Bounds on the magnetization curve of the spin-1 Heisenberg antiferromagnet on the columnar dimer square lattice, J = (1, 3/4, 1/3)

Spins 1 sit on the infinite columnar dimer square lattice. Its 2D cell has two sites (A1, A2), and A2(−1,0) is A2 shifted by (−1,0) cells. Each cell's four bonds form three symmetry classes:
class 1, J₁ = 1: A1–A2 (making dimers)
class 2, J₂ = 3/4: A1–A2(−1,0) (making dimers)
class 3, J₃ = 1/3: A1–A1(0,1), A2–A2(0,1) (making chains)
H = Σ J Sᵢ·Sⱼ − h Σ Sᶻᵢ counts each bond once, with ħ = 1. Bound the ground-state energy per site e at every h ≥ 0, and the field h* at which all spins become polarized.

Decimal bounds and ranges are rounded outwards (lower ends down, upper ends up). Gaps and the trial energy's size come from the rounded bounds.

Let c₁, c₂, c₃ be the mean of ⟨S·S⟩ over each class, and m that of ⟨Sᶻ⟩. Then e = (1/2)c₁ + (3/8)c₂ + (1/3)c₃ − hm. A piece with total spin T has Tᶻ ≤ T, so any rising line under its levels, plotted against T, is an operator inequality in Tᶻ. Averaged over the piece's symmetry copies, it holds for these means in any state. S₁, S₂, … are a piece's spins as listed, and a sum of spins shares its letter with its quantum number.

The bond A1–A2 has levels −2, −1, 1 at T = 0, 1, 2, so c₁ ≥ max[−2, 2m − 2, 4m − 3].
The bond A1–A2(−1,0) likewise gives c₂ ≥ max[−2, 2m − 2, 4m − 3].
The bond A1–A1(0,1) likewise gives c₃ ≥ max[−2, 2m − 2, 4m − 3].
(a) On the square {A1, A2(0,1), A2, A1(0,1)} (opposite corners first), K = S₁+S₂, L = S₃+S₄ and T = K+L give K·L = (1/2)T(T+1) − (1/2)L(L+1) − (1/2)K(K+1). Its lowest level for each T is −6, −5, −3, 0, 4 at T = 0, 1, 2, 3, 4, and Tᶻ averages to 4m. So
  2c₁ + 2c₃ ≥ max[−6, 4m − 6, 8m − 7, 12m − 9, 16m − 12].
(b) On the three-arm star {A1, A2, A1(0,1), A2(−1,0)}, K = S₂+S₃+S₄ and T = S₁+K give S₁·K = (1/2)T(T+1) − (1/2)K(K+1) − 1. Its lowest level for each T is −2, −3, −4, −1, 3 at T = 0, 1, 2, 3, 4, and Tᶻ averages to 4m. So
  c₁ + c₂ + c₃ ≥ max[−4, 12m − 10, 16m − 13].

Minimizing e under these, with c₁ ≤ 1, c₂ ≤ 1, c₃ ≤ 1 and |m| ≤ 1, gives a broken line:
h | optimal c₁, c₂, c₃ | optimal m | e ≥
0 to 5/12 | −2, −2, 0 | 0 | −7/4
5/12 to 29/12 | −3/2, −3/2, −1 | 1/4 | −79/48 − (1/4)h
29/12 to 25/6 | −1, −1, −1/2 | 1/2 | −25/24 − (1/2)h
25/6 to 29/6 | 0, 0, 0 | 3/4 | −(3/4)h
above 29/6 | 1, 1, 1 | 1 | 29/24 − h
As e is concave in h, and its slope is at least −1, only the corners need proof, each by a positive combination of the inequalities:
  h = 0: e = (1/6)c₁ + (1/24)c₂ + (1/3)(c₁ + c₂ + c₃) ≥ −1/3 − 1/12 − 4/3 = −7/4
  h = 5/12: e = (1/6)(c₁ − 2m) + (1/24)(c₂ − 2m) + (1/3)(c₁ + c₂ + c₃) ≥ −1/3 − 1/12 − 4/3 = −7/4
  h = 29/12: e = (1/6)(c₁ − 2m) + (3/8)(c₂ − 2m) + (1/3)(c₁ + c₃ − 4m) ≥ −1/3 − 3/4 − 7/6 = −9/4
  h = 25/6: e = (1/6)(c₁ − 4m) + (3/8)(c₂ − 4m) + (1/3)(c₁ + c₃ − 6m) ≥ −1/2 − 9/8 − 3/2 = −25/8
  h = 29/6: e = (1/2)(c₁ − 4m) + (3/8)(c₂ − 4m) + (1/3)(c₃ − 4m) ≥ −3/2 − 9/8 − 1 = −29/8

Trial states give upper bounds. In the cone state the spins have azimuth 0° at A1, 180° at A2, advancing by 0° and 180° per cell along the axes, and one polar angle θ. So e ≤ −(29/24) sin²θ + (29/24) cos²θ − h cos θ, which is least at cos θ = (6/29)h, up to 1.
State 1 has all spins up: c₁ = 1, c₂ = 1, c₃ = 1 and m = 1, so e ≤ 29/24 − h.

The pieces are added one at a time below. Gaps are relative to 1.208, the size of the trial energy at h = 0. The last column is what the inequalities allow once e is at most the trial energy, before that is rounded.
h | e ≥ from bonds | with (a) | with (b) | e ≤ | gap | m over its saturated value
0 | −2.417 | −2.084 | −1.750 | −1.208 (cone) | 45% | ≤ 0.44
1 | −2.417 | −2.084 | −1.896 | −1.311 (cone) | 48% | ≤ 0.58
2 | −2.417 | −2.146 | −2.146 | −1.622 (cone) | 43% | ≤ 0.70
3 | −2.709 | −2.542 | −2.542 | −2.139 (cone) | 33% | 0.15 to 0.82
4 | −3.209 | −3.042 | −3.042 | −2.863 (cone) | 15% | 0.38 to 0.92

Above h = 29/6 the lower bound equals the polarized state's energy, so h* ≤ 29/6 < 4.834. The cone is lower than that state up to h = 29/6. So h* = 29/6 exactly.